(A + E)⊗e pseudo-Jahn–Teller model with a state-dependent frequency: bounds on ⟨σz⟩

A level |s⟩ (σz = −1) and two degenerate levels |i⟩ (σz = +1) are mixed by two degenerate vibrations aᵢ. Their number of quanta, N = Σaᵢ†aᵢ, has no cut-off, and in units of one quantum
H = N + 1.5σz + 0.1σzN + Σᵢ(|s⟩⟨i| + |i⟩⟨s|)(aᵢ + aᵢ†).
Enclose ⟨σz⟩ in the lowest of the states that H connects to |s⟩ with no quanta.

Bounds are rounded outwards (lower ones down, upper ones up), and pivots are rounded down. Widths come from the printed numbers.

Rotations and reflections leave one state for each N: (Σaᵢ†²)ʲ on the starting state for N = 2j, and Σaᵢ†|i⟩⟨s| on that for N = 2j+1. Raising an |s⟩ state gives Σaᵢaᵢ† = N + 2 as the squared norm, and lowering it gives N. In this chain d(n) = ⟨n|H|n⟩ and β(n) = ⟨n−1|H|n⟩², counting sites from 0.
d(2j) = 2j − 1.5 − 0.1(2j) = 1.8j − 1.5, β(2j) = 2j.
d(2j+1) = (2j+1) + 1.5 + 0.1(2j+1) = 2.2j + 2.6, β(2j+1) = 2j+2.
Thus d = −1.5, 2.6, 0.3, 4.8, 2.1, 7, 3.9, 9.2, … and β = 0, 2, 2, 4, 4, 6, 6, 8, ….

The lowest state is a trial state for H + εσz, whose lowest level therefore obeys E(ε) ≤ E(0) + ε⟨σz⟩. So E(0) is needed from above, and E(±ε) from below. The state ψ = (200, −81, 69, −24, 14, −4, 2) has Σψ² = 52114 and Σdψ² = −60000 + 17058.6 + 1428.3 + 2764.8 + 411.6 + 112 + 15.6 = −38209.1, and the links subtract 2(16200√2 + 5589√2 + 1656√4 + 336√4 + 56√6 + 8√6) ≥ 69910.1, so ⟨H⟩ ≤ (−38209.1 − 69910.1)/52114 ≤ −2.0746. Its own value of σz, (−40000 + 6561 − 4761 + 576 − 196 + 16 − 4)/52114 ≈ −0.725, is no bound.

For ε = 0.05, d(2j) = 1.8j − 1.55 and d(2j+1) = 2.2j + 2.65. For any weight q > 0, a link can lower the energy by at most qψ(n)² + (β/q)ψ(n−1)², by a completed square. So H ≥ diag R, with R(n) = d(n) − q(n) − β(n+1)/q(n+1) and q(0) = 0. The weights q(2j) = 0.625(2j) and q(2j+1) = 0.625(2j+2) give
R(2j) = 1.8j − 1.55 − 0.625(2j) − 1.6 = 0.55j − 3.15,
R(2j+1) = 2.2j + 2.65 − 0.625(2j+2) − 1.6 = 0.95j − 0.2.
Beyond site 6, R(n) ≥ R(8) = −0.95 ≥ x = −2.1114, so there the pivots of H − x, eliminated inwards by p(n) = d(n) − x − β(n+1)/p(n+1), are at least q(n). From q(7) = 5, rounding down:
p(6): 5.9614 − 8/5 → 4.3614
p(5): 9.1614 − 6/4.3614 → 7.7856
p(4): 4.1614 − 6/7.7856 → 3.3907
p(3): 6.9614 − 4/3.3907 → 5.7817
p(2): 2.3614 − 4/5.7817 → 1.6695
p(1): 4.7614 − 2/1.6695 → 3.5634
p(0): 0.5614 − 2/3.5634 → 0.0001
All are positive, so E(0.05) ≥ −2.1114.

For ε = −0.05, d(2j) = 1.8j − 1.45 and d(2j+1) = 2.2j + 2.55. The same q gives R(2j) = 0.55j − 3.05 and R(2j+1) = 0.95j − 0.3. Beyond site 6, R(n) ≥ R(8) = −0.85 ≥ x = −2.0391, and from q(7) = 5:
p(6): 5.9891 − 8/5 → 4.3891
p(5): 8.9891 − 6/4.3891 → 7.622
p(4): 4.1891 − 6/7.622 → 3.4019
p(3): 6.7891 − 4/3.4019 → 5.6132
p(2): 2.3891 − 4/5.6132 → 1.6764
p(1): 4.5891 − 2/1.6764 → 3.396
p(0): 0.5891 − 2/3.396 → 0.0001
So E(−0.05) ≥ −2.0391.

Hence ⟨σz⟩ ≥ (−2.1114 + 2.0746)/0.05 = −0.736 and ⟨σz⟩ ≤ (−2.0746 + 2.0391)/0.05 = −0.71. With more digits in the energies:
last site kept | ε | lower | upper | width/range of σz
3 | ±0.1 | −0.89 | −0.54 | 0.18
3 | ±0.01 | −2.27 | 0.84 | 1.6
3 | ±0.001 | −16.3 | 14.8 | 16
6 | ±0.1 | −0.736 | −0.710 | 0.013
6 | ±0.01 | −0.739 | −0.708 | 0.016
6 | ±0.001 | −0.86 | −0.58 | 0.14
11 | ±0.1 | −0.734 | −0.712 | 0.011
11 | ±0.01 | −0.7246 | −0.7224 | 0.0011
11 | ±0.001 | −0.72362 | −0.72339 | 1.2e-4

The curvature −E″(0) ≈ 0.22 adds about 0.22|ε| to the width at small ε, while errors in the energies are divided by |ε|. From the row with last site 11 and ε = ±0.001, −0.72362 ≤ ⟨σz⟩ ≤ −0.72339.